Particular solutions in a notched pentagon

The vertices are A(0, 0), B(4, 1), C(5, 0), D(5, 3) and E(0, 1), anticlockwise. Enclose the lowest eigenvalues of the continuum −∇² with hard walls.

Bounds are rounded outwards (lower ones down, upper ones up), and the relative error ε is rounded up.

In polar coordinates about a corner, with θ = 0 on the next side and continuous across the polygon, write [ν] = J_ν(2.29r) sin νθ. If ν is a multiple of 180°/angle, this vanishes on both adjacent sides. The sum u of the terms below solves −∇²u = 2.29²u exactly, and is fitted to be small on the walls. Every fit starts from an accurate finite-element estimate of the level.

corner | angle | terms | r, θ at (4, 1.8) | value there
A | 75.96° | 0.42[2.370] + 0.37[4.739] | 4.386, 10.2° | −0.0334
B | 239.04° | 1.45[0.753] − 0.72[1.506] − 0.09[2.259] − 0.24[3.012] + 0.85[3.765] + 0.53[4.518] − 0.14[5.271] | 0.8000, 135.0° | 0.9937
C | 45° | 0.04[4] | 2.059, 29.1° | 0.0133
D | 68.20° | 0.09[2.639] + 0.04[5.279] | 1.562, 28.4° | 0.0400
E | 111.80° | 0.1[4.830] | 4.079, 101.3° | −0.0132

side | u at its midpoint, corner by corner | proved bound on its size along the side
AB | −0.0041 − 0.0043 + 0.0030 = −0.0054 | 0.0056
BC | 0.0249 − 0.0097 − 0.0183 = −0.0031 | 0.0041
CD | 0.001 + 0.028 − 0.013 = 0.016 | 0.028
DE | −0.020 + 0.010 − 0.001 = −0.011 | 0.028
EA | 0.0001 − 0.0015 − 0.0008 = −0.0022 | 0.0086

On the disc of radius 0.7 about (4, 1.8), the angular mean of u is 1.000 J₀(2.29r), whose square integrates to 1.000²π×0.7²(J₀² + J₁²), with J₀ = 0.454 and J₁ = 0.570 at the rim. So ‖u‖ ≥ 0.904. Then ε = (wall maximum)√area/‖u‖ ≤ 0.028√7.5/0.904 ≤ 0.085, and Moler–Payne puts a level between 2.29²/(1 ± ε), in [4.83, 5.74]. It is λ₁, since finite elements prove λ₂ ≥ 7.21. Longer sums, with the wavenumber refitted, give:

terms | relative error ε | lower | upper | time
16 | 0.088 | 4.81 | 5.75 | 0.3 s
24 | 0.0076 | 5.200 | 5.281 | 0.4 s
32 | 0.0011 | 5.234 | 5.247 | 0.5 s
40 | 0.00023 | 5.2392 | 5.2417 | 0.7 s
48 | 4.9×10⁻⁵ | 5.24017 | 5.24069 | 0.8 s

With one corner left out and all 32 terms placed at the others, ε is 0.61 without B (ν = 0.753), 0.0015 without E (ν = 1.610), 0.0014 without D (ν = 2.639), 0.0012 without C (ν = 4) and 0.00094 without A (ν = 2.370).

Higher levels are enclosed in the same way, and numbered by finite-element bounds on their neighbours.

level | the one before ≤ | the next ≥ | ε, 48 terms | enclosure
2 | 5.25 | 9.29 | 2.8×10⁻⁵ | 7.29247 to 7.29289
3 | 7.30 | 11.8 | 2.3×10⁻⁵ | 9.42367 to 9.42411
4 | 9.43 | 14.7 | 8.5×10⁻⁵ | 12.0000 to 12.0022